Finite-size gap criteria for a qutrit chain with a matrix-product ground state

On an infinite chain with the states |0⟩, |1⟩, |2⟩, Ω has amplitudes ⋯A(s₁)A(s₂)⋯, where
A(0) = [[1,−2], [2,−1]]
A(1) = [[0,0], [0,1]]
A(2) = [[2,0], [1,0]]
In H = Σhᵢ, each h projects 2 adjacent sites on the kernel of their density matrix in Ω. Bound the bulk gap Δ.

All bounds are rounded outwards (lower ones down, upper ones up). The percentage width comes from the printed bounds, as does the percentage after “at least”, which is rounded down.

The entries of A(s₁)A(s₂) give the 2-site states that occur in Ω:
(1,1): −3|00⟩ + 2|20⟩ + 4|22⟩
(1,2): −2|01⟩ − 4|20⟩
(2,1): 3|02⟩ + 2|10⟩ + |12⟩ + |20⟩ + 2|22⟩
(2,2): −3|00⟩ − |01⟩ − |10⟩ + |11⟩ − 2|20⟩
They span 4 of 9 dimensions. Products of length 2 span all 2×2 matrices and 3 sites have exactly 4 zero-energy states. So on any longer stretch those differ only by their end indices, and Ω is the infinite chain's only one. The range of h is the orthogonal complement, spanned by these orthogonal vectors (squared norms in brackets):
φ₁ = |21⟩ (1)
φ₂ = |02⟩ − |10⟩ − |11⟩ − |12⟩ (4); φ₃ = |10⟩ + |11⟩ − 2|12⟩ (6); φ₄ = 4|01⟩ − 2|20⟩ + |22⟩ (21); φ₅ = 56|00⟩ − 8|01⟩ + 21|02⟩ − 77|10⟩ + 91|11⟩ + 7|12⟩ + 4|20⟩ + 40|22⟩ (19516)

H² is H plus anticommutators, and only those of overlapping terms can be negative. Projectors obey {h₁,h₂} ≥ −c(h₁ + h₂), where c² is the largest eigenvalue x < 1 of h₁h₂. Its distinct blocks with such an x above 0:
On the 27 states connected to |000⟩ h₁ and h₂ have ranks 15 and 15; x = 0.745
So c ≤ 0.864: H² ≥ (1 − 2c)H has coefficient −0.728 and fails.

Finite-size criteria. Let εₘ be the least nonzero level of m consecutive terms. Here ε₅ ≥ 0.1198, so for weights wⱼ the translates of (Σwⱼhⱼ)² sum to at least ε₅(Σwⱼ)²H/5, by Cauchy–Schwarz. That sum counts the products of terms n apart with weight qₙ = Σwⱼwⱼ₊ₙ. Compared with q₁H², it lacks only products of commuting terms, which are ≥ 0, and h² = h bounds its excess.
Knabe's flat weights: w = (1, 1, 1, 1, 1), q = (5, 4, 3, 2, 1), so 4H² + H ≥ (5²/5)·0.1198H, which is empty unless ε₅ > 1/5.
Gosset and Mozgunov's j(m + 1 − j): w = (5, 8, 9, 8, 5), q = (259, 224, 154, 80, 25), so 224H² + 35H ≥ (35²/5)·0.1198H, which is empty unless ε₅ > 1/7.

The transfer map E(X) = ΣA(s)XA(s)ᵀ is [[5,−2,−2,4], [4,−1,−4,2], [4,−4,−1,2], [5,−2,−2,2]] on X₁₁,X₁₂,X₂₁,X₂₂. From (x + 3)(x + 1)(x − 3)(x − 6) = 0 its top eigenvalue is λ = 6, with left eigenvector L = [[13,−4], [−4,9]] and right R = [[4,2], [2,3]]. The next in modulus is 3, so the correlation length is 1.44.

Upper bound. Superpose, with phases zˣ = e^(ikx), the states in which site x has B in place of A, where B(0) = 4e₁₁ + e₂₁ − 2e₂₂, B(1) = 2e₁₂, B(2) = 3e₂₁ in matrix units eᵢⱼ. A term of H feels only the copies with B under it, and each φ contributes:
φ | N = ⟨φ|BA + zAB⟩ | tr(N†LNR)/‖φ‖²
φ₁ | 4ze₁₂ + 2ze₂₂ | 540
φ₂ | (2−6z)e₁₁ − 7ze₂₁ + 2ze₂₂ | 574 − 216 cos k
φ₃ | −5ze₂₁ − 2ze₂₂ | 228
φ₄ | −16ze₁₁ + 8ze₁₂ − 8ze₂₁ + (4+16z)e₂₂ | 4048/7 + (2560/21) cos k
φ₅ | (98+18z)e₁₁ + (−112+208z)e₁₂ + (84+289z)e₂₁ + (−8+234z)e₂₂ | 357.8 + 60.50 cos k
The sum 2278 − 33.60 cos k, over λ²tr(LR) = 2268, is the energy per site: 1.019 at k = π. Less their component −52/189 along Ω, copies 0,1,2,3 sites apart overlap by 3.59, −1.74, 0.846, −0.436, and the Fourier sum of all overlaps is the squared norm per site, 10.49. So Δ ≤ 0.0972. The single mode Σₓe^(ikx)(Oₓ − ⟨O⟩)Ω with O = |0⟩⟨2| and k = π gives 0.233. Optimizing B on 1, 2, 3, 4, 5 sites (8, 24, 72, 216, 648 parameters, 3 s) gives Δ ≤ 0.0955, 0.0903, 0.0900, 0.0900, 0.0900 at k = π.

The lower bounds from each length follow, but no length makes a finite-size criterion positive. A semidefinite program also finds a γ for which H² − γH splits into positive m-term pieces and positive distant products, so Δ ≥ γ.
m | largest matrix | εₘ ≥ | unknowns in the program | γ | seconds
2 | 27 | 0.1367 | 11 | fails (≈ −0.34) | 0.02
3 | 81 | 0.1445 | 276 | 0.0742 | 0.2
4 | 243 | 0.1194 | 3003 | 0.0866 | 11
5 | 729 | 0.1198 | – | not run | 0.5

So 0.0866 ≤ Δ ≤ 0.0900, a width of 3.8% of the upper bound. The level ε₅ exceeds Δ by at least 33%.

Multiplying A(2) by t and rebuilding h gives these brackets, from γ on 3 terms and B on 4 sites:
t | correlation length | Δ
1/3 | 3.82 | 0 to 0.0109
1/2 | 3.05 | 0 to 0.0280
1 | 1.44 | 0.0742 to 0.0900
2 | 0.584 | 0.0787 to 0.0799
3 | 0.401 | 0.0638 to 0.0641